⁶³Ga in the p3/2–f5/2–p1/2 shell model with a surface delta force

⁶³Ga is modelled as three protons and four neutrons outside an inert ⁵⁶Ni core, in the finite basis of the orbits 1p3/2, 0f5/2 and 1p1/2 at ε = 0, 0.8 and 1.1 MeV. They interact only through the surface delta force −4πA δ(Ω₁₂), with all radial integrals set to 1 and A = 0.3 MeV for pairs of isospin 0 and 0.4 MeV for isospin 1. Bound the ground-state energy E, the lowest of 13,029 levels.

Bounds are rounded outwards (lower ones down, upper ones up). Gaps come from the printed numbers, and each set of other percentages is rounded to sum to 100%, counting any unlisted rest.

Diagonal elements of the interaction V, in MeV:
p3/2–p3/2, J = 0…3: −0.80, −0.36, −0.16, −0.36
p3/2–f5/2, J = 1…4: −1.08, −0.43, −0.22, −0.43 (T = 0) and 0, −0.14, 0, −0.46 (T = 1)
p3/2–p1/2, J = 1, 2: −0.60, −0.36 (T = 0) and 0, −0.32 (T = 1)
f5/2–f5/2, J = 0…5: −1.20, −0.49, −0.27, −0.27, −0.11, −0.43
f5/2–p1/2, J = 2, 3: −0.24, −0.60 (T = 0) and −0.48, 0 (T = 1)
p1/2–p1/2, J = 0, 1: −0.40, −0.30
Between J = 0 pairs in p3/2, f5/2, p1/2, V ≈ [−0.80, −0.98, −0.57; −0.98, −1.20, −0.69; −0.57, −0.69, −0.40].

Average over all determinants of protons (p3/2)³, neutrons (p3/2)⁴. Pair counts times means of the unrounded V, isospin 0 then 1, are 7.5·(−0.360) + 13.5·(−0.267) for p3/2–p3/2. With Σε = 0, this centroid, which E can't exceed, is about −6.30.

H is the sum over 21 pairs of V + (ε₁ + ε₂)/6, whose lowest eigenvalues, with their (J, T), are at least −2.215 (0, 1), −1.612 (1, 0), −1.160 (2, 1) and −0.896 (1, 0). So E ≥ 21·(−2.215) ≥ −46.52. By Sasaki's bound one pair state holds at most (7 − 1)/2 = 3 pairs, so filling the multiplets gives E ≥ 9·(−2.215) + 9·(−1.612) + 3·(−1.160) ≥ −37.93.

Minimizing ⟨H⟩ over two-body density matrices that obey necessary conditions gives a lower bound. Coupled to good angular momentum, the matrix has 63 entries, with ⟨T²⟩ ≥ 3/4. D, Q and G require ⟨O†O⟩ ≥ 0 for O = aa, a†a† and a†a, and T1 and T2 require ⟨O†O + OO†⟩ ≥ 0 for a†a†a† and a†a†a, in blocks labelled by the rank and isospin of O. Where a row's optimum clearly violates a block not yet imposed, one is named.
conditions | blocks, largest size | E ≥ | gap | violated eigenvalue | time
D | 10, 5 | −46.50 | 853% | G(1, 0): −1.7 | 20 ms
DQ | 20, 5 | −46.50 | 853% | G(1, 0): −1.7 | 30 ms
DG | 22, 8 | −14.33 | 90% | T2(3/2, 1/2): −0.13 | 50 ms
DQG | 32, 8 | −14.33 | 90% | T2(3/2, 1/2): −0.13 | 60 ms
+T1 | 45, 22 | −14.33 | 90% | T2(3/2, 1/2): −0.13 | 0.1 s
+T2 | 60, 66 | −12.41 | 45% | – | 0.9 s
From above, Hartree–Fock (0.1 s) gives −8.79 and diagonalization (13,029 states, 0.5 s) gives −10.52. So −12.41 ≤ E ≤ −10.52 MeV, with the lower bound from the +T2 row, whose own certificate isn't printed. Gaps to that upper bound are shares of 4.22 MeV, the trial state's gain below the centroid.

In the trial state, the DQG certificate's squares make up its gap of 3.81 MeV (G 84%, D 16%). Of its 12 G blocks, these matter most. Listed, from unrounded values, are the lowest eigenvalue at the DQ optimum, the MeV lost if the block is dropped, its squares' value in the trial state, and the main transitions in its leading square.
block | eigenvalue | loss | value | transitions
(1, 0) | −1.71 | 4.8 | 0.43 | 74% f5/2→f5/2, 10% f5/2→p3/2, 7% p1/2→p1/2
(3, 0) | −1.71 | 0.93 | 0.76 | 30% f5/2→f5/2, 22% f5/2→p1/2, 21% p1/2→f5/2
(1, 1) | −0.34 | 0.86 | 0.69 | 32% f5/2→p3/2, 23% f5/2→f5/2, 20% p3/2→f5/2
(2, 0) | −1.52 | 0.53 | 0.51 | 33% f5/2→p3/2, 23% p3/2→f5/2, 14% p1/2→p3/2
(2, 1) | −0.30 | 0.40 | 0.44 | 29% f5/2→p1/2, 28% p1/2→p3/2, 24% f5/2→p3/2
(3, 1) | −0.34 | 0.040 | 0.38 | 32% f5/2→p1/2, 29% p1/2→f5/2, 25% f5/2→f5/2

The orbits' occupations (uncertified), and the number of pairs in the fullest J = 0 isotriplet, with I the total spin:
optimum | p3/2 | f5/2 | p1/2 | pairs | ⟨I²⟩
DQ | 2.73 | 3.26 | 1.01 | 21.00 | −197.8
DQG | 2.77 | 3.14 | 1.09 | 2.77 | 0.0
+T1 | 2.77 | 3.14 | 1.09 | 2.77 | 0.0
+T2 | 3.62 | 2.54 | 0.84 | 2.15 | 0.6
Hartree–Fock | 3.24 | 2.75 | 1.01 | 0.88 | 23.5
diagonalization | 3.29 | 2.62 | 1.09 | 1.52 | 0.8
The +T2 optimum is still no state, as an odd number of nucleons has ⟨I²⟩ ≥ 3/4.

Neighbouring nuclei, with the same H, have these two lower bounds and upper bound:
nucleus | DQG | +T2, proton number fixed exactly | E ≤
⁶¹Ga | −9.04 | −7.81 | −6.60
⁶²Ga | −11.91 | −10.37 | −8.83
⁶³Ga | −14.33 | −12.00 | −10.52
⁶⁴Ga | −16.58 | −13.49 | −11.59
⁶⁵Ga | −18.78 | −14.89 | −13.51
For ⁶³Ga itself, fixing the proton number sharpens the result to E ≥ −12.00 MeV. Removing a neutron from ⁶³Ga changes E by 0.15 to 3.17 MeV. E(⁶²Ga) + E(⁶⁴Ga) − 2E(⁶³Ga) is between −2.82 and 3.58, which leaves its sign open.